Magnetization steps of spins 1 on a pentagonal orthobicupola

All 20 sites have spin s = 1. H = Σ J Sᵢ·Sⱼ over 40 bonds:
J = 1 on the path 1–2–…–10, the path 11–12–…–15, the path 16–17–…–20, 1–10, 1–11, 1–16, 2–11, 2–16, 3–12, 3–17, 4–12, 4–17, 5–13, 5–18, 6–13, 6–18, 7–14, 7–19, 8–14, 8–19, 9–15, 9–20, 10–15, 10–20, 11–15, 16–20
Bound the lowest energy E(S) of each total spin. With M the total Sᶻ, which M are provably the ground state's in H − hM?

Bounds on E(S) are rounded outwards (lower ones down, upper ones up), and the largest ε is rounded up. Gaps come from the printed bounds.

The polarized state has E(20) = 40×1 = 40. A magnon Σ uᵢS⁻ᵢ lowers this by ε if εuᵢ = Σⱼ J sⱼ(uᵢ − uⱼ). Here Σⱼ J sⱼ is 4 on every site, which leads to ε(ε − 2)(ε − 4)(ε − 6)(ε² − 7ε + 11)²(ε² − 9ε + 19)²(ε⁴ − 18ε³ + 111ε² − 260ε + 155)² = 0. The largest ε is the top root of ε⁴ − 18ε³ + 111ε² − 260ε + 155, just under 6.9462 (2-fold). With each spin split into 2s spins 1/2, magnons are bosons whose hard cores and SᶻSᶻ repulsion (J > 0) only raise the energy, so E(20 − k) ≥ 40 − 6.9462k, and ε is the saturation field.

For S = 5, split H − 2M into solvable pieces and their symmetry images, whose minima add up to a lower bound. S(A) sums the spins on the sites A, and a ⊗ b → c gives the sizes of two spins and of their sum. M′ is a piece's own M:
  0.25 S₁₁·S₁₂ − 0.25M′ is least at 1 ⊗ 1 → 0: 0.25×(−2) − 0.25×0 = −0.5 [10 images]
  0.125 S₁₁·S(12,15) is least at 1 ⊗ 2 → 1: 0.125×(−3) = −0.375 [10 images]
  0.25 S(1,2,11)² − 0.5M′ is least at spin 0: 0.25×0 − 0.5×0 = 0 [10 images]
  0.5 S(1,15)·S(10,11) − 0.5M′ is least at 2 ⊗ 2 → 0: 0.5×(−6) − 0.5×0 = −3 [10 images]
Bonds in several pieces get their full J: 2×0.5 = 1 on 1–2, 1–10, 1–11; 0.5 + 0.25 + 2×0.125 = 1 on 11–12 (and bonds equivalent by symmetry). The pieces' fields total 4×0.5 = 2 on 1…10; 3×0.5 + 2×0.25 = 2 on 11…20. Subtract the squares' s(s+1) terms, 15. The sum is −10×0.5 − 10×0.375 − 10×3 − 15 = −53.75, so at M = S, E(S) ≥ −53.75 + 2S.

A moment bound minimizes ⟨H⟩ requiring only ⟨O†O⟩ ≥ 0 for spin polynomials O of a given degree, and that S² acts as S(S+1) in the moments used. From degree 2 it also uses two facts about a sector's lowest state: ⟨[H, Sᵢ·Sⱼ×Sₖ]⟩ = 0, and ⟨[O, [H, O]]⟩ ≥ 0 for O = Σ c Sᵢ·Sⱼ. At S = 5 the sizes are 17 (<0.1 s) and 1064 (7 s) moments. Certified bounds on E(S), with the pieces retuned for each S:
S | multiplets | magnons ≥ | pieces ≥ | degree 1 ≥ | degree 2 ≥ | trial ≤
19 | 19 | 33.053 | 32.666 | 7.718 | 32.628 | 33.054
18 | 190 | 26.107 | 25.333 | 1.256 | 25.640 | 26.360
17 | 1310 | 19.161 | 18.000 | −4.853 | 19.029 | 19.963
16 | 6935 | 12.215 | 10.666 | −10.608 | 12.790 | 13.886
15 | 29,849 | 5.269 | 3.333 | −16.014 | 6.919 | 8.134
14 | 108,186 | −1.678 | −3.334 | −21.070 | 1.414 | 2.739
13 | 338,010 | −8.624 | −9.500 | −25.779 | −3.727 | −2.322
12 | 925,395 | −15.570 | −15.000 | −30.143 | −8.507 | −7.038
11 | 2,246,465 | −22.516 | −20.000 | −34.164 | −12.927 | −11.408
10 | 4,877,300 | −29.462 | −25.000 | −37.842 | −16.990 | −15.435
9 | 9,528,500 | −36.409 | −29.000 | −41.181 | −20.695 | −19.105
8 | 1.7×10⁷ | −43.355 | −33.000 | −44.181 | −24.041 | −22.434
7 | 2.7×10⁷ | −50.301 | −37.000 | −46.844 | −27.026 | −25.415
6 | 3.9×10⁷ | −57.247 | −40.750 | −49.172 | −29.644 | −28.050
5 | 5.1×10⁷ | −64.193 | −43.750 | −51.164 | −31.889 | −30.361
4 | 5.9×10⁷ | −71.140 | −45.750 | −52.823 | −33.754 | −32.294
3 | 6.1×10⁷ | −78.086 | −47.750 | −54.149 | −35.233 | −33.901
2 | 5.4×10⁷ | −85.032 | −49.250 | −55.143 | −36.324 | −35.172
1 | 3.7×10⁷ | −91.978 | −50.000 | −55.806 | −37.037 | −36.081
0 | 1.3×10⁷ | −98.924 | −50.000 | −56.137 | −37.379 | −36.666

Relative to the spectrum's width, about 40 + 36.666 = 76.666, the worst gaps to the trial energies are 81% for magnons (at S = 0), 18% for pieces (at S = 2), 33% for degree 1 (at S = 19) and 2.1% for degree 2 (at S = 7).

M = S is lowest wherever its trial energy − hS is below the lower bound − hS′ of every other spin S′. That proves no step below saturation.